An acceptor in a spherical valence band without spin–orbit coupling in an exchange field

The Luttinger parameters are γ₁ = 1 and γ₂ = γ₃ = −0.2. With spin-1 matrices J, in effective atomic units, H = 0.1p² + 0.6(p·J)² − 0.05J_z − 1/r. Enclose E, the lowest level with F_z = L_z + J_z = 0 and odd parity, in the 3D continuum.

Bounds are rounded outwards (lower ones down, upper ones up), and each ε up to which W ≥ 0 is proved is rounded down. Gaps and percentages come from the printed numbers.

The bands' inverse masses are 1.4 and 0.2. At p = 0 the states J_z = 1, 0, −1 have energies −0.05, 0 and 0.05, so the lowest edge is E₀ = −0.05. The kinetic energy is ½p·Gp for a 9×9 matrix G, whose symmetric choice has eigenvalues −1, 0.8 (×5) and 2 (×3). The momenta commute, so 0.6iε_abc J_c can be added to G_ab for free, which makes them 0.2 (×6) and 2.6 (×3).

The kinetic energy is at least 0.1p², and the sector's lowest Coulomb level has n = 2, so E ≥ −1/(2·0.2·2²) − 0.05 ≥ −0.6750. From above, the trial function r e^(−λr) with nℓ, m, spin = 2p, −1, 1 has ⟨H⟩ = 0.46λ² − 0.5λ − 0.05, and λ = 0.54 gives E ≤ −0.1858.

To prove E ≥ ε, show that H − ε has no negative eigenvalue. For a share t of the kinetic energy, write H − ε = [t(p² + λ²)/2 − 1/r] + W. The bracket is diagonal in the Sturmians, which are Coulomb functions with the common exponent λ and ⟨1/r⟩ = 1. Its entries are tλn − 1, with n = radial nodes + ℓ + 1, so only the first few are negative. W is a sum of squares ‖Xψ‖². Projecting each Xψ on a few Sturmians can only lower it, and leaves a finite matrix (Bazley–Fox).

Now every square is projected on n ≤ N + 1 and ℓ ≤ max ℓ + 1. The upper bound is Rayleigh–Ritz's on n ≤ N, with its own λ, and both are checked in interval arithmetic.
N | max ℓ | functions | λ | t | lower | upper | gap/binding | seconds, given λ
2 | 1 | 3 | 2.4 | 0.199 | −0.62634 | −0.62544 | 0.0016 | 0.2
3 | 2 | 6 | 2.4 | 0.199 | −0.62600 | −0.625776 | 3.9e-4 | 0.2
4 | 3 | 12 | 2.4 | 0.199 | −0.625906 | −0.625838 | 1.2e-4 | 0.2
6 | 5 | 27 | 2.4 | 0.199 | −0.625868 | −0.6258572 | 1.9e-5 | 0.2
8 | 6 | 45 | 2.4 | 0.199 | −0.6258606 | −0.62585735 | 5.6e-6 | 0.2
11 | 7 | 84 | 2.4 | 0.199 | −0.62585822 | −0.62585736 | 1.5e-6 | 0.2
15 | 8 | 132 | 2.4 | 0.199 | −0.62585759 | −0.62585736 | 4.0e-7 | 0.3
The binding energy obeys 0.57585736 ≤ E₀ − E ≤ 0.57585759, and relative gaps use its lower end. The earlier lower bound falls short of the best upper one by 8.5% (heaviest mass).

At N = 6 and ε = −0.625868, W = ½p·(G − 0.199)p + diag(0.002748, 0.052748, 0.102748).

At N = 6 and λ = 2.4, a small t leaves more Sturmians with tλn < 1, and a large t makes W ≥ 0 fail sooner:
t | 1/(tλ) | W ≥ 0 is proved up to ε = | lower
0.02 | 20.8 | −0.1076 | none found
0.05 | 8.33 | −0.1940 | −0.6319
0.1 | 4.17 | −0.3380 | −0.6278
0.19 | 2.19 | −0.5972 | −0.62597
0.199 | 2.09 | −0.6232 | −0.625868

The best Ritz function's moments (uncertified), with the first trial's in brackets, are ⟨1/r⟩ ≈ 1.25 (0.270), ⟨r⟩ ≈ 1.00 (4.63), ⟨p²⟩ ≈ 6.23 (0.292), ⟨J_z⟩ ≈ 0.0344 (1.00) and ⟨J_z²⟩ ≈ 0.668 (1.00). The weights of ℓ = 1, 3 and 5 are 0.99999907, 9.3e-7 and <1e-12.

Other levels, bounded the same way:
sector | level | lower | upper | level − E ≥ | ≤
F_z = 1, even | 1 | −1.03770 | −1.03757 | −0.41185 | −0.41171
F_z = 0, even | 1 | −1.01252 | −1.01238 | −0.38667 | −0.38652
F_z = 1, odd | 1 | −0.34529 | −0.34527 | 0.28056 | 0.28059

Varying the coefficient of −J_z:
coefficient of −J_z | E₀ | binding at least | at most
0 | 0 | 0.62499 | 0.62504
0.025 | −0.025 | 0.60021 | 0.60023
0.05 | −0.05 | 0.57585 | 0.57586
0.1 | −0.1 | 0.52845 | 0.52847
0.2 | −0.2 | 0.43922 | 0.43924